Raising a lower bound with cutting planes, one fixed square at a time: 6 electrons in 5 orbitals of dichlorosilylene with its Si–Cl3 bond stretched to 2.45 Å

Dichlorosilylene (Cl₂Si, SMILES Cl[Si]Cl, with its heavy atoms numbered from the left), with its Si–Cl3 bond stretched from 2.05 to 2.45 Å. We keep 6 electrons in 5 localized RHF/6-31G orbitals, and freeze the other 42. Filled in the mean field: 1 = σ(Si–Cl3), 2 = s(Si), 3 = p(Cl3). Empty: 4 = p(Si), 5 = σ*(Si–Cl3).

Let a_p and b_p remove an up and a down electron from orbital p, and E_pq = a_p†a_q + b_p†b_q. Then H = Σ h_pq E_pq + ½ Σ (pq|rs) (E_pq E_rs − δ_qr E_ps) is defined by these rounded integrals, with h_pq = h_qp and (pq|rs) = (qp|rs) = (rs|pq). Any others are set to zero. That can drop small repulsion integrals, apart from their mean field, which we add to h. With that and the rounding, this H is only a model of the active space. Energies are in millihartree.
h11 = −2415, h22 = −1903, h33 = −2136, h44 = −1593, h55 = −1699, h12 = −138, h15 = 140, h25 = −173, h34 = 67
(11|11) = 503, (11|22) = 257, (11|33) = 423, (11|44) = 256, (11|55) = 337, (22|22) = 452, (22|33) = 193, (22|44) = 366, (22|55) = 346, (33|33) = 498, (33|44) = 208, (33|55) = 273, (44|44) = 356, (44|55) = 306, (55|55) = 342
(12|12) = 14, (13|13) = 34, (14|14) = 5, (15|15) = 74, (23|23) = 2, (24|24) = 74, (25|25) = 62, (34|34) = 17, (35|35) = 8, (45|45) = 17
(11|12) = 23, (11|15) = −74, (11|25) = 54, (11|34) = −29, (22|12) = −2, (22|15) = 68, (22|25) = −9, (22|34) = 29, (33|12) = 10, (33|15) = −94, (33|25) = 40, (33|34) = −57, (44|12) = 8, (44|15) = 47, (44|25) = 6, (44|34) = 25, (55|12) = 10, (55|15) = 18, (55|25) = 13, (55|34) = 5
(12|15) = 5, (12|25) = 27, (12|34) = 2, (13|24) = 9, (13|35) = −12, (13|45) = 9, (14|23) = 2, (14|24) = 5, (14|35) = 4, (14|45) = 8, (15|25) = −7, (15|34) = 28, (23|24) = 12, (23|45) = 2, (24|35) = 2, (24|45) = 7, (25|34) = −3

E₀ is the lowest energy of this finite-basis H for 6 electrons with total spin 0. ⟨H⟩ is linear in the moments γ_pq = ⟨E_pq⟩ and Γ(pq|rs) = ⟨E_pq E_rs⟩ − δ_qr γ_ps, the spin-free one- and two-electron reduced density matrices (RDMs). As H is real, we can take the state to be real, with γ_pq = γ_qp and Γ(pq|rs) = Γ(rs|pq) = Γ(qp|sr). Minimizing ⟨H⟩ over all values of the moments that meet a chosen set of necessary conditions is a semidefinite program, and gives a lower bound (the variational 2-RDM method, or bootstrap).

Our operators are the excitations E_pq, the triplet excitations M_pq = √6 b_p†a_q, the singlet pairs S_pq = b_q a_p + b_p a_q, the triplet pairs T_pq = √6 a_q a_p, the hole pairs S† and T†, and c_p = √2 a_p and c†. The square roots only clear fractions. Averaging a state over all directions of its spin leaves γ and Γ unchanged, so we always do so, for trial states too. Then γ and Γ determine the averages of our operators' products, through ⟨a_p†a_q⟩ = γ_pq/2, ⟨a_p†b_r†b_s a_q⟩ = [2Γ(pq|rs) + Γ(ps|rq)]/6 and ⟨a_p†a_r†a_s a_q⟩ = [Γ(pq|rs) − Γ(ps|rq)]/6, and the same with a and b exchanged.

The N-representability conditions that we impose are:
- Sum rules, two for the number of electrons and one for the total spin: Σ γ_pp = 6, Σ_r Γ(pq|rr) = 5γ_pq and Σ_r Γ(pr|rq) = −γ_pq.
- The square O†O has ⟨O†O⟩ ≥ 0 for every real combination O of the operators in a chosen basis, so that their moment matrix ⟨A†B⟩ is positive semidefinite. It has a block for each type of operator, and the constant 1 counts as type E. Complete blocks give the P (S, T), Q (S†, T†) and G (E, M) conditions.

For a cubic operator O, the three-body terms cancel in the anticommutator {O†, O} = O†O + OO†, which we take as its square. So ⟨{O†, O}⟩ ≥ 0 is one more condition on the same moments (Erdahl). Cubic operators in the basis get blocks of their own, with entries ⟨{A†, B}⟩. The blocks Ec and Ma hold the products E_pq c_r (spin 1/2) and M_pq a_r (spin 3/2), and if complete they give the T2 condition. Sc and Ta hold S_pq c_r (spin 1/2) and T_pq a_r (spin 3/2), and give T1. Not all are independent, as S_pq c_r + S_qr c_p + S_rp c_q = 0.

This H is small enough to diagonalize, so we do that first. To make a trial state, we take the main kets of the exact lowest state, and optimize and round their amplitudes. This trial state, which we don't normalize, gives an upper bound. In its kets, pq creates the singlet pair a_p†b_q† + a_q†b_p†, and pp creates a_p†b_p†.
ψ = 1000|11 22 33⟩ − 125|11 33 44⟩ − 78|22 33 55⟩ − 76|11 33 55⟩ + 47|11 22 34⟩ − 35|15 22 34⟩ − 28|12 33 55⟩ − 27|11 22 44⟩ + 14|11 25 34⟩ + 13|15 22 33⟩ + 12|22 34 55⟩ + 11|33 44 55⟩ − 10|12 33 44⟩ + 8|11 25 33⟩ − 8|11 34 55⟩ − 7|11 22 55⟩ + 7|15 22 44⟩ − 7|15 33 44⟩ + 5|13 22 45⟩ − 5|22 33 44⟩ + 4|11 44 55⟩ + 4|12 34 55⟩ − 3|11 25 44⟩
Its energy is U ≈ −8088.013, and its correlation energy, counted from its first ket, is 25. The orbitals hold 1.98, 1.96, 1.99, 0.04 and 0.03 electrons. By the gap we mean U minus the lower bound, and by a gain or loss a rise or fall of the lower bound. We also use E₀ to judge our progress and decide when to stop.

We start with every linear and quadratic operator in the basis. The bound is then −8089.024.

Instead of enlarging the basis, we now add cutting planes: single conditions ⟨{O†, O}⟩ ≥ 0, in which O has up to 5 terms with fixed coefficients. The most violated cut on a few operators is the lowest eigenvector of their moment matrix at the minimizer. We also try 1 − θ times that matrix plus θ times the trial state's, which favours an O that nearly annihilates ψ. The eigenvectors are scaled and rounded to integers.

If the square averages to −v at the minimizer and to s in ψ, then moving the minimizer a fraction v/(v + s) of the way to ψ satisfies the cut. So its gain has the ceiling gap × v/(v + s). At each step we search the cubic operators for small sets that give a violated cut, and shortlist up to ten by cheap estimates that use ψ. We make their cuts for θ = 0, 0.5, 0.8 and 0.95, and discard any that the minimizer satisfies. We try the rest by solving again, and keep the best. Those that we show or work through are picked afterwards: the winner, and a random sample that favours cuts from the same set. Choices are made before rounding, and ties or very near ties are broken arbitrarily. Gains, losses and computed bounds follow from the rounded gaps, so a very small gain or loss shows as zero. Moments, matrix entries, weights and other diagnostics are each rounded from unrounded values, so they can disagree in the last digits, or show as zero when small. Numbers are computed in floating point unless they are called proved. Proved bounds are rounded outwards, and the windows between them come from the printed numbers, as do percentages. By the minimizer we mean the optimal moments, taken near their analytic centre if they aren't unique.

The dual solution is a certificate: it writes ⟨H⟩ as the bound plus nonnegative terms, such as weighted squares. A term's slack is its value in ψ, so the slacks add up to the gap and show where the bound, or ψ, falls short. In a tight certificate, an operator's square can therefore have a large weight only if the operator nearly annihilates ψ. A certificate's split into squares isn't unique, so squares that we quote in different places can come from different splits.

Step 1. The gap is 1.011. We try 14 cuts, and show 4.
Terms with most slack, taking at most one from each block: the square of E15 + 0.76 E22 + 0.69 E44 − 1.89 + … with weight 70 has 0.23; the square of S22† + 0.15 S12† + 0.14 S11† + 0.13 S44† + … with weight 131 has 0.23; the square of M55 + 0.96 M44 + 0.94 M11 + 0.83 M33 + … with weight 105 has 0.09.
The minimizer has Γ(22|55) = 0.033 (0.040 in ψ) and Γ(12|12) = 0.0148 (0.0122 in ψ; coefficient 14 in ⟨H⟩, counting every term with this moment). For A = S11c5, B = S22c5, C = S34c1 and D = S44c5,
⟨{A†, A}⟩ = 8 − 8γ11 − 4γ55 + 4Γ(11|11) + 4Γ(11|55) = 0.040
⟨{A†, B}⟩ = 4Γ(12|12) = 0.059, ⟨{B†, B}⟩ = 8 − 8γ22 − 4γ55 + 4Γ(22|22) + 4Γ(22|55) = 0.173
⟨{A†, C}⟩ = −2Γ(13|54) − 2Γ(14|53) = 0.020, ⟨{B†, C}⟩ = 0, ⟨{C†, C}⟩ = 4 − 2γ11 − 2γ33 − 2γ44 + Γ(11|33) + Γ(11|44) + 2Γ(33|44) + 2Γ(34|43) = 0.11
⟨{A†, D}⟩ = 4Γ(14|14) = −0.056, ⟨{B†, D}⟩ = 4Γ(24|24) = −1.00, ⟨{C†, D}⟩ = 2Γ(15|34) = −0.28, ⟨{D†, D}⟩ = 8 − 8γ44 − 4γ55 + 4Γ(44|44) + 4Γ(44|55) = 7.71
In ψ, these entries are 0.050; 0.049, 0.193; 0.004, 0, 0.104; −0.045, −0.97, −0.28, 7.68.
θ | O | ⟨{O†, O}⟩ | in ψ | ceiling | gain
0 | 7A − 7B − 3C − D | −2.4 | 0.92 | 0.73 | 0.161
0.5 | 12 M21a5 + 5 M21a2 − M51a2 | −1.8 | 0.13 | 0.94 | 0.130
0 | 10 S22c4 + 8 S24c5 − 7 S25c4 + 4 S15c3 + S55c4 | −3.5 | 3.8 | 0.48 | 0.082
0 | 40 S24c5 + 18 S24c1 + 11 S45c1 + S22c3 | −14 | 6.5 | 0.69 | 0.068
We keep the square of 7 S11c5 − 7 S22c5 − 3 S34c1 − S44c5. To see why S22c5 and S44c5 go together, note that (S22c5)†|11 33 44⟩ = (S44c5)†|11 22 33⟩. These kets have amplitudes −125 and 1000 in ψ, so they cancel in the adjoint of S22c5 + 0.12 S44c5. Its square averages to 0.071 in ψ, against 0.19 for S22c5 alone.

Step 2. The gap is 0.850. We try 19 cuts, and show 6.
The minimizer has Γ(44|44) = 0.038 (0.032 in ψ) and Γ(24|42) = −0.0149 (−0.0122 in ψ; coefficient 74 in ⟨H⟩). For A = M43a4 and B = M22a3,
⟨{A†, A}⟩ = 3γ44 − Γ(33|44) − 2Γ(34|43) − 3Γ(44|44) = −0.00434
⟨{A†, B}⟩ = Γ(22|44) + 2Γ(24|42) = −0.0037, ⟨{B†, B}⟩ = 3γ22 − 3Γ(22|22) − Γ(22|33) − 2Γ(23|32) = 0.0045
In ψ, these entries are 0.00029; 0, 0.00795.
θ | O | ⟨{O†, O}⟩ | in ψ | ceiling | gain
0 | 2A + B | −0.028 | 0.0091 | 0.64 | 0.024
0.5 | 3A + B | −0.057 | 0.011 | 0.71 | 0.024
0.8 | A | −0.0043 | 0.00029 | 0.80 | 0.015
0.95 | 21 S44c2 − 13 S55c2 + 7 S34c2 − S11c2 | −10 | 3.1 | 0.65 | 0.021
0.5 | 9 S22c4 + 6 S15c3 + 3 S44c3 − 2 S33c4 + S55c4 | −1.5 | 1.3 | 0.46 | 0.033
0 | 23 S24c5 + S23c1 | −1.5 | 1.1 | 0.49 | 0.018
We keep the square of 9 S22c4 + 6 S15c3 + 3 S44c3 − 2 S33c4 + S55c4. Note that (S22c4)†|11 33 55⟩ = (S55c4)†|11 22 33⟩. These kets have amplitudes −76 and 1000 in ψ, so they cancel in the adjoint of S22c4 + 0.076 S55c4. Its square averages to 0.046 in ψ, against 0.091 for S22c4 alone.

Step 3. The gap is 0.817. We try 24 cuts, and show 8.
Slack in each block or other part of the certificate, leaving out any that rounds to zero: E 0.20, M 0.08, S 0.04, S† 0.29, T† 0.06, cuts 0.15.
The minimizer has Γ(15|52) = −0.0133 (−0.0120 in ψ; coefficient −14 in ⟨H⟩). For A = M21a2, B = M51a5, C = M52a5 and D = M21a5,
⟨{A†, A}⟩ = 3γ22 − Γ(11|22) − 2Γ(12|21) − 3Γ(22|22) = 0.0021
⟨{A†, B}⟩ = −Γ(22|55) − 2Γ(25|52) = −0.0021, ⟨{B†, B}⟩ = 3γ55 − Γ(11|55) − 2Γ(15|51) − 3Γ(55|55) = 0.0038
⟨{A†, C}⟩ = Γ(12|55) + 2Γ(15|52) = −0.00834, ⟨{B†, C}⟩ = −Γ(12|55) − 2Γ(15|52) = 0.0083, ⟨{C†, C}⟩ = 3γ55 − Γ(22|55) − 2Γ(25|52) − 3Γ(55|55) = 0.020
⟨{A†, D}⟩ = Γ(11|25) − Γ(12|51) − 3Γ(22|25) = −0.0072, ⟨{B†, D}⟩ = 3γ25 − 2Γ(11|25) − Γ(12|51) − 3Γ(25|55) = 0.007, ⟨{C†, D}⟩ = −3Γ(12|52) = −0.002, ⟨{D†, D}⟩ = 3γ22 − 2Γ(11|22) + Γ(11|55) − Γ(12|21) − Γ(15|51) − 2Γ(22|55) − Γ(25|52) = 0.036
In ψ, these entries are 0.00268; −0.00268, 0.003; −0.00557, 0.00557, 0.01794; −0.00486, 0.00486, −0.0023, 0.0344.
θ | O | ⟨{O†, O}⟩ | in ψ | ceiling | gain
0 | 3A − 2B + 2C + D | −0.070 | 0.0052 | 0.76 | 0.054
0.8 | 4A − 2B + 2C + D | −0.095 | 0.0027 | 0.79 | 0.061
0.95 | 5A + 2C + D − B | −0.10 | 0.002 | 0.80 | 0.056
0.5 | 11 M43a4 + 4 M22a3 + 3 M11a3 + M42a5 | −0.90 | 0.14 | 0.71 | 0.022
0 | 4 M43a4 + M11a3 | −0.063 | 0.0094 | 0.71 | 0.008
0.95 | 6 M21a2 + 2 M52a5 + M21a5 | −0.10 | 0.002 | 0.80 | 0.044
0.8 | 17 M43a4 + 4 M22a3 − M21a3 − M23a5 | −1.4 | 0.15 | 0.74 | 0.013
0.8 | 7 M43a4 + M53a5 | −0.18 | 0.005 | 0.79 | 0.013
We keep the square of 4 M21a2 − 2 M51a5 + 2 M52a5 + M21a5. Since M21a5 takes an electron from the nearly empty σ*(Si–Cl3), and its adjoint puts an electron into the nearly full σ(Si–Cl3), both nearly annihilate ψ, and its square averages to only 0.034 there.

Step 4. The gap is 0.756. We try 15 cuts, and show 8.
Terms with most slack: the square of S22† + 0.16 S12† + 0.15 S11† + 0.13 S44† + … with weight 124 has 0.19; the square of E15 + 0.56 E22 + 0.51 E44 − 1.65 + … with weight 167 has 0.14.
The minimizer has γ44 = 0.049 (0.043 in ψ) and Γ(24|42) = −0.0153 (−0.0122 in ψ; coefficient 74 in ⟨H⟩). For A = S24c5, B = S24c1, C = S25c4 and D = S44c3,
⟨{A†, A}⟩ = 4 − 2γ22 − 2γ44 − 2γ55 + 2Γ(22|44) + Γ(22|55) + 2Γ(24|42) + Γ(44|55) = 0.00475
⟨{A†, B}⟩ = −2γ15 + Γ(15|22) + Γ(15|44) = −0.0117, ⟨{B†, B}⟩ = 4 − 2γ11 − 2γ22 − 2γ44 + Γ(11|22) + Γ(11|44) + 2Γ(22|44) + 2Γ(24|42) = 0.0198
⟨{A†, C}⟩ = −2 + γ22 + γ44 + γ55 − Γ(22|44) − Γ(22|55) − Γ(24|42) − Γ(25|52) + Γ(45|54) = −0.0010, ⟨{B†, C}⟩ = γ15 − Γ(12|25) + Γ(14|45) − Γ(15|22) = 0.0046, ⟨{C†, C}⟩ = 4 − 2γ22 − 2γ44 − 2γ55 + Γ(22|44) + 2Γ(22|55) + 2Γ(25|52) + Γ(44|55) = 0.011
⟨{A†, D}⟩ = 2Γ(24|53) = 0.0145, ⟨{B†, D}⟩ = 2Γ(13|24) = −0.003, ⟨{C†, D}⟩ = −2Γ(23|54) − 2Γ(24|53) = −0.024, ⟨{D†, D}⟩ = 8 − 4γ33 − 8γ44 + 4Γ(33|44) + 4Γ(44|44) = 0.13
In ψ, these entries are 0.00716; −0.00965, 0.0195; −0.00377, 0.0046, 0.010; 0.0081, −0.0022, −0.017, 0.124.
θ | O | ⟨{O†, O}⟩ | in ψ | ceiling | gain
0 | 5A + 3B − 2C − D | −0.14 | 0.11 | 0.42 | 0.020
0.5 | 7A + 4B − 2C − D | −0.25 | 0.15 | 0.47 | 0.023
0.8 | 9A + 5B − C − D | −0.34 | 0.20 | 0.48 | 0.018
0.95 | 12A + 6B − D | −0.47 | 0.30 | 0.46 | 0.012
0.95 | 6 M22a3 + 2 M12a3 − M23a5 | −0.088 | 0.045 | 0.50 | 0.020
0 | 4 M22a3 + 3 M43a4 + M12a3 − M23a5 | −0.11 | 0.043 | 0.54 | 0.016
0.5 | 12 S55c1 + 10 S44c2 − 6 S24c3 − 5 S55c2 + S22c1 | −2.9 | 0.67 | 0.61 | 0.020
0.95 | 13 S55c1 + 7 S44c2 − 4 S55c2 + S22c1 | −1.6 | 0.67 | 0.53 | 0.012
We keep the square of 7 S24c5 + 4 S24c1 − 2 S25c4 − S44c3. Since S44c3 takes an electron from the nearly empty p(Si), and its adjoint puts an electron into the nearly full p(Cl3), both nearly annihilate ψ, and its square averages to only 0.12 there.

Step 5. The gap is 0.733. We try 14 cuts, and show 5.
The minimizer has γ44 = 0.049 (0.043 in ψ) and γ34 = 0.090 (0.084 in ψ; coefficient 134 in ⟨H⟩). For A = S44c2, B = S34c2 and C = S55c2,
⟨{A†, A}⟩ = 8 − 4γ22 − 8γ44 + 4Γ(22|44) + 4Γ(44|44) = 0.0496
⟨{A†, B}⟩ = −4γ34 + 2Γ(22|34) + 4Γ(34|44) = −0.0293, ⟨{B†, B}⟩ = 4 − 2γ22 − 2γ33 − 2γ44 + Γ(22|33) + Γ(22|44) + 2Γ(33|44) + 2Γ(34|43) = 0.052
⟨{A†, C}⟩ = 4Γ(45|45) = 0.0914, ⟨{B†, C}⟩ = 4Γ(35|45) = −0.003, ⟨{C†, C}⟩ = 8 − 4γ22 − 8γ55 + 4Γ(22|55) + 4Γ(55|55) = 0.175
In ψ, these entries are 0.0582; −0.01876, 0.044; 0.08166, −0.0091, 0.1762.
θ | O | ⟨{O†, O}⟩ | in ψ | ceiling | gain
0 | 2A + B − C | −0.051 | 0.070 | 0.31 | 0.007
0.95 | 14 S55c1 + 10 S44c2 − 7 S23c4 − 5 S55c2 + S22c1 | −3.8 | 0.61 | 0.63 | 0.029
0.8 | 13 S55c1 + 10 S44c2 − 5 S55c2 + 4 S34c2 + S22c1 | −3.8 | 0.60 | 0.63 | 0.033
0 | 11 S55c1 + 10 S44c2 − 5 S55c2 + S22c1 | −2.1 | 1.3 | 0.45 | 0.011
0.95 | 6 S44c2 + 3 S34c2 − 3 S55c2 + S44c1 | −0.53 | 0.52 | 0.37 | 0.009
We keep the square of 13 S55c1 + 10 S44c2 − 5 S55c2 + 4 S34c2 + S22c1. Note that S55c1|11 33 55⟩ = S22c1|11 22 33⟩. These kets have amplitudes −76 and 1000 in ψ, so they cancel in S55c1 + 0.076 S22c1. Its square averages to 0.0080 in ψ, against 0.053 for S55c1 alone.

Step 6. The gap is 0.700. We try 16 cuts, and show 7.
The minimizer has Γ(25|25) = −0.158 (−0.148 in ψ; coefficient 62 in ⟨H⟩). For A = M21a5, B = M22a5 and C = M51a2,
⟨{A†, A}⟩ = 3γ22 − 2Γ(11|22) + Γ(11|55) − Γ(12|21) − Γ(15|51) − 2Γ(22|55) − Γ(25|52) = 0.03523
⟨{A†, B}⟩ = −3Γ(12|22) + Γ(12|55) − Γ(15|52) = 0.0094, ⟨{B†, B}⟩ = 3γ22 − 3Γ(22|22) − Γ(22|55) − 2Γ(25|52) = 0.005
⟨{A†, C}⟩ = −3Γ(25|25) = 0.473, ⟨{B†, C}⟩ = 3Γ(15|25) = 0.147, ⟨{C†, C}⟩ = 3γ55 + Γ(11|22) − 2Γ(11|55) − Γ(12|21) − Γ(15|51) − 2Γ(22|55) − Γ(25|52) = 5.78
In ψ, these entries are 0.03437; 0.0116, 0.00527; 0.4428, 0.1584, 5.787.
θ | O | ⟨{O†, O}⟩ | in ψ | ceiling | gain
0 | 11A + 5B − C | −0.67 | 0.028 | 0.67 | 0.036
0.8 | 11A + 6B − C | −0.71 | 0.024 | 0.68 | 0.035
0.95 | 21A + 13B − 2C | −2.7 | 0.10 | 0.68 | 0.035
0 | 12 M21a5 − M51a2 | −0.50 | 0.11 | 0.57 | 0.029
0.95 | 14 M21a5 − 5 M51a5 − M51a2 | −0.94 | 0.060 | 0.66 | 0.025
0.5 | 19 S45c2 + S13c2 | −1.5 | 0.78 | 0.46 | 0.020
0.95 | 2 S24c5 − S14c2 + S24c1 − S45c2 | −0.029 | 0.011 | 0.51 | 0.022
We keep the square of 11 M21a5 + 5 M22a5 − M51a2. Note that M21a5|11 33 55⟩ = −M51a2|11 22 33⟩. These kets have amplitudes −76 and 1000 in ψ, so they cancel in M21a5 − 0.076 M51a2. Its square averages to 0.00049 in ψ, against 0.034 for M21a5 alone.

Step 7. The gap is 0.664. We try 22 cuts, and show 7.
The minimizer has γ44 = 0.049 (0.043 in ψ) and Γ(45|54) = −0.007 (−0.003 in ψ; coefficient 17 in ⟨H⟩). For A = S45c2 and B = S13c2,
⟨{A†, A}⟩ = 4 − 2γ22 − 2γ44 − 2γ55 + Γ(22|44) + Γ(22|55) + 2Γ(44|55) + 2Γ(45|54) = 0.0069
⟨{A†, B}⟩ = 2Γ(14|35) + 2Γ(15|34) = −0.200, ⟨{B†, B}⟩ = 4 − 2γ11 − 2γ22 − 2γ33 + Γ(11|22) + 2Γ(11|33) + 2Γ(13|31) + Γ(22|33) = 3.85
In ψ, these entries are 0.00947; −0.171, 3.86.
θ | O | ⟨{O†, O}⟩ | in ψ | ceiling | gain
0 | 17A + B | −1.0 | 0.78 | 0.37 | 0.009
0.5 | 19A + B | −1.3 | 0.78 | 0.42 | 0.010
0.8 | 20A + B | −1.4 | 0.81 | 0.42 | 0.010
0.5 | 7 M43a4 + 5 M22a3 + 2 M12a3 − M23a5 | −0.27 | 0.062 | 0.54 | 0.021
0.5 | 8 M23a4 − 2 M41a4 + M42a3 − M43a5 | −0.20 | 0.078 | 0.48 | 0.021
0.95 | 24 M23a4 − 6 M41a4 − 4 M43a5 + 3 M42a3 − 2 M53a4 | −2.4 | 0.46 | 0.56 | 0.034
0.8 | 24 S12c5 − 22 S25c1 − 13 S22c5 − 2 S44c5 | −2.9 | 2.0 | 0.39 | 0.023
We keep the square of 24 M23a4 − 6 M41a4 − 4 M43a5 + 3 M42a3 − 2 M53a4. Note that M23a4|11 33 44⟩ = M42a3|11 22 33⟩. These kets have amplitudes −125 and 1000 in ψ, so they cancel in M23a4 + 0.12 M42a3. Its square averages to 0.0015 in ψ, against 0.092 for M23a4 alone.

Step 8. The gap is 0.630. We try 22 cuts, and show 8.
The minimizer has γ44 = 0.049 (0.043 in ψ). For A = S24c5, B = S24c1, C = S22c4 and D = S55c4,
⟨{A†, A}⟩ = 4 − 2γ22 − 2γ44 − 2γ55 + 2Γ(22|44) + Γ(22|55) + 2Γ(24|42) + Γ(44|55) = 0.0046
⟨{A†, B}⟩ = −2γ15 + Γ(15|22) + Γ(15|44) = −0.0108, ⟨{B†, B}⟩ = 4 − 2γ11 − 2γ22 − 2γ44 + Γ(11|22) + Γ(11|44) + 2Γ(22|44) + 2Γ(24|42) = 0.0206
⟨{A†, C}⟩ = 2γ25 − 2Γ(22|25) + 2Γ(24|45) = −0.0129, ⟨{B†, C}⟩ = 2γ12 − 2Γ(12|22) + 2Γ(14|42) = 0.005, ⟨{C†, C}⟩ = 8 − 8γ22 − 4γ44 + 4Γ(22|22) + 4Γ(22|44) = 0.088
⟨{A†, D}⟩ = 2γ25 − 2Γ(24|45) − 2Γ(25|44) − 2Γ(25|55) = 0.029, ⟨{B†, D}⟩ = −2Γ(15|25) = −0.100, ⟨{C†, D}⟩ = 4Γ(25|25) = −0.63, ⟨{D†, D}⟩ = 8 − 4γ44 − 8γ55 + 4Γ(44|55) + 4Γ(55|55) = 7.69
In ψ, these entries are 0.00716; −0.009646, 0.01948; −0.0063, 0.006, 0.0913; 0.0332, −0.1056, −0.59, 7.70.
θ | O | ⟨{O†, O}⟩ | in ψ | ceiling | gain
0 | 30A + 15B + 9C + D | −4.3 | 3.7 | 0.34 | 0.031
0.5 | 40A + 21B + 8C + D | −6.9 | 4.1 | 0.40 | 0.044
0.8 | 40A + 22B + 6C + D | −5.3 | 4.4 | 0.34 | 0.034
0.95 | 40A + 23B + 5C + D | −4.3 | 4.8 | 0.30 | 0.025
0 | 4 M43a4 + 3 M22a3 + M12a3 − M23a5 + M54a5 | −0.14 | 0.032 | 0.51 | 0.042
0 | 11 S12c5 − 9 S25c1 − 6 S22c5 − 2 S55c1 − S44c5 | −1.0 | 0.25 | 0.50 | 0.038
0 | 13 S45c2 − 7 S24c5 + 3 S35c2 + S13c2 | −2.3 | 0.61 | 0.50 | 0.037
0 | 17 S45c2 + 4 S35c2 + S13c2 | −2.2 | 0.64 | 0.49 | 0.031
We keep the square of 40 S24c5 + 21 S24c1 + 8 S22c4 + S55c4.

Step 9. The gap is 0.586. We try 21 cuts, and show 7.
The minimizer has γ44 = 0.047 (0.043 in ψ) and Γ(45|54) = −0.0053 (−0.0029 in ψ; coefficient 17 in ⟨H⟩). For A = S45c2 and B = S13c2,
⟨{A†, A}⟩ = 4 − 2γ22 − 2γ44 − 2γ55 + Γ(22|44) + Γ(22|55) + 2Γ(44|55) + 2Γ(45|54) = 0.00756
⟨{A†, B}⟩ = 2Γ(14|35) + 2Γ(15|34) = −0.196, ⟨{B†, B}⟩ = 4 − 2γ11 − 2γ22 − 2γ33 + Γ(11|22) + 2Γ(11|33) + 2Γ(13|31) + Γ(22|33) = 3.854
In ψ, these entries are 0.00947; −0.171, 3.86.
θ | O | ⟨{O†, O}⟩ | in ψ | ceiling | gain
0 | 18A + B | −0.75 | 0.77 | 0.289 | 0.004
0.5 | 19A + B | −0.86 | 0.78 | 0.31 | 0.004
0.8 | 20A + B | −1.0 | 0.81 | 0.32 | 0.005
0.8 | 10 M51a5 + 4 M11a5 − 4 M52a5 − M44a5 | −0.21 | 0.061 | 0.45 | 0.007
0.8 | 24 S12c5 − 22 S25c1 − 13 S22c5 − 5 S55c1 − 2 S44c5 | −4.8 | 0.78 | 0.50 | 0.038
0.5 | 3 S45c2 + 2 S14c2 − 2 S24c5 − S24c1 | −0.080 | 0.032 | 0.42 | 0.006
0.95 | 3 S45c2 + 2 S14c2 | −0.034 | 0.027 | 0.33 | 0.004
We keep the square of 24 S12c5 − 22 S25c1 − 13 S22c5 − 5 S55c1 − 2 S44c5.

Step 10. The gap is 0.548. We try 18 cuts, and show 6.
Terms with most slack: the square of S22† + 0.47 S12† + 0.17 S33† + 0.13 S15† + … with weight 94 has 0.12; the square of E15 + 0.5 E22 + 0.45 E44 − 1.53 + … with weight 177 has 0.10; the square of S24c5 + 0.53 S24c1 + 0.2 S22c4 + … with weight 19 has 0.05.
The minimizer has γ44 = 0.047 (0.043 in ψ) and Γ(45|54) = −0.0055 (−0.0029 in ψ; coefficient 17 in ⟨H⟩). For A = S45c2 and B = S13c2,
⟨{A†, A}⟩ = 4 − 2γ22 − 2γ44 − 2γ55 + Γ(22|44) + Γ(22|55) + 2Γ(44|55) + 2Γ(45|54) = 0.0079
⟨{A†, B}⟩ = 2Γ(14|35) + 2Γ(15|34) = −0.1916, ⟨{B†, B}⟩ = 4 − 2γ11 − 2γ22 − 2γ33 + Γ(11|22) + 2Γ(11|33) + 2Γ(13|31) + Γ(22|33) = 3.85
In ψ, these entries are 0.00947; −0.171, 3.86.
θ | O | ⟨{O†, O}⟩ | in ψ | ceiling | gain
0 | 19A + B | −0.58 | 0.78 | 0.234 | 0.003
0.5 | 20A + B | −0.65 | 0.81 | 0.244 | 0.003
0.5 | 8 M21a4 − 8 M22a3 + 7 M12a4 + 5 M23a5 − M41a2 | −0.53 | 0.55 | 0.269 | 0.011
0 | 6 M22a5 − 6 M51a5 + 4 M52a5 − 2 M21a5 − M12a5 | −0.18 | 0.021 | 0.49 | 0.006
0 | 13 M22a3 + 3 M22a4 − 3 M23a5 − 3 M52a4 − 2 M21a3 | −0.23 | 0.40 | 0.200 | 0.008
0.5 | 13 M22a3 − 3 M52a4 − 2 M21a3 − 2 M23a5 | −0.17 | 0.34 | 0.183 | 0.006
We keep the square of 8 M21a4 − 8 M22a3 + 7 M12a4 + 5 M23a5 − M41a2.

Step 11. The gap is 0.537. We try 14 cuts, and show 3.
Slack by part: E 0.12, M 0.03, S 0.03, S† 0.19, T† 0.03, cuts 0.14.
For A = M22a3, B = M23a5, C = M52a4 and D = M21a3,
⟨{A†, A}⟩ = 3γ22 − 3Γ(22|22) − Γ(22|33) − 2Γ(23|32) = 0.00707
⟨{A†, B}⟩ = 3Γ(22|25) + Γ(23|35) − Γ(25|33) = 0.0106, ⟨{B†, B}⟩ = 3γ22 − 2Γ(22|33) − 2Γ(22|55) − Γ(23|32) − Γ(25|52) + Γ(33|55) − Γ(35|53) = 0.068
⟨{A†, C}⟩ = −Γ(23|45) − 2Γ(25|43) = 0.0148, ⟨{B†, C}⟩ = 0, ⟨{C†, C}⟩ = 3γ55 + Γ(22|44) − 2Γ(22|55) − Γ(24|42) − Γ(25|52) − 2Γ(44|55) − Γ(45|54) = 0.064
⟨{A†, D}⟩ = −3Γ(12|22) + Γ(12|33) − Γ(13|32) = 0.0168, ⟨{B†, D}⟩ = Γ(12|25) + Γ(13|35) + 2Γ(15|22) − Γ(15|33) = −0.020, ⟨{C†, D}⟩ = 0, ⟨{D†, D}⟩ = 3γ22 − 2Γ(11|22) + Γ(11|33) − Γ(12|21) − Γ(13|31) − 2Γ(22|33) − Γ(23|32) = 0.132
In ψ, these entries are 0.00795; 0.0089, 0.066; 0.0118, 0, 0.063; 0.0160, −0.019, 0, 0.134.
θ | O | ⟨{O†, O}⟩ | in ψ | ceiling | gain
0 | 14A − 3B − 3C − 2D | −0.21 | 0.39 | 0.188 | 0.006
0.95 | M43a4 | −0.00046 | 0.00029 | 0.33 | 0.000
0 | 8 M22a3 + 7 M43a4 − 2 M23a5 − 2 M52a4 − M21a3 | −0.20 | 0.19 | 0.275 | 0.005
We keep the square of 14 M22a3 − 3 M23a5 − 3 M52a4 − 2 M21a3.

Steps 12 to 14, showing only what we keep:
step | gap | θ | O | ⟨{O†, O}⟩ | in ψ | ceiling | gain
12 | 0.531 | 0.8 | 19 S45c2 − 5 S24c5 + 4 S35c2 + S13c2 | −1.3 | 0.35 | 0.42 | 0.009
13 | 0.522 | 0.5 | 8 M23a4 + M22a5 + M32a4 + M42a3 − M42a4 | −0.067 | 0.072 | 0.252 | 0.005
14 | 0.517 | 0 | 9 S44c3 + 6 S25c4 − 3 S24c5 + 3 S25c3 + S22c3 | −0.46 | 0.25 | 0.33 | 0.003

With 14 cuts, the bound is −8088.527 and the gap is 0.514. We stop here, because our limited search finds no candidate that gains much, though a wider one might. These are the cuts' weights in the final certificate, and what each is now worth:
step | gain when added | weight now | loss if removed now
1 | 0.161 | 0 | 0.000
2 | 0.033 | 0 | 0.000
3 | 0.061 | 1.8 | 0.143
4 | 0.023 | 0 | 0.000
5 | 0.033 | 0.051 | 0.106
6 | 0.036 | 0.29 | 0.092
7 | 0.034 | 0.021 | 0.011
8 | 0.044 | 0.0076 | 0.015
9 | 0.038 | 0.010 | 0.031
10 | 0.011 | 0.025 | 0.005
11 | 0.006 | 0.084 | 0.015
12 | 0.009 | 0.014 | 0.010
13 | 0.005 | 0.17 | 0.006
14 | 0.003 | 0.016 | 0.003
Putting the cuts' terms into the basis instead (44 more operators), so that the solver can choose the coefficients, leaves a gap of 0.375.

For comparison, we can always take the most violated cut that we find, with θ = 0. To offset the factors √6, we divide the violations in blocks Ma and Ta by 1.5 before comparing them. That gives these cuts and gaps: 7 S11c5 − 7 S22c5 − 3 S34c1 − S44c5 → 0.850; 19 S44c2 − 12 S55c2 + 6 S34c2 − S11c2 → 0.830; 25 S24c5 + 14 S24c1 − 11 S25c4 + 10 S22c4 + S55c4 → 0.760; 3 S45c2 + 2 S14c2 − 2 S24c5 − S24c1 → 0.733; 12 S55c1 + 11 S44c2 − 9 S24c3 − 5 S55c2 + S22c1 → 0.702; 10 S25c4 + 9 S44c3 + 3 S25c3 + S22c3 → 0.694; 12 M21a5 + 4 M21a2 − M51a2 → 0.654; 40 S25c4 + 15 S12c4 + 9 S55c3 − 5 S22c4 + S11c3 → 0.638; 36 S45c2 − 33 S24c5 + 32 S44c3 + 4 S22c3 + 3 S13c2 → 0.622; 3 M43a4 + M11a3 + M22a3 → 0.615. After as many cuts, the search above had 0.537.

Completing every cubic block would leave a gap of 0.020.

The sum-of-squares certificate for the conditions that we chose, rounded to rational numbers and verified in exact arithmetic, proves E₀ ≥ −8088.527.

With the trial state, we have proved −8088.527 ≤ E₀ ≤ −8088.013, a window of 0.514, or 2.1% of ψ's correlation energy. Our earlier diagonalization gave E₀ ≈ −8088.029, so the lower bound is off by 0.498 and the upper by 0.016.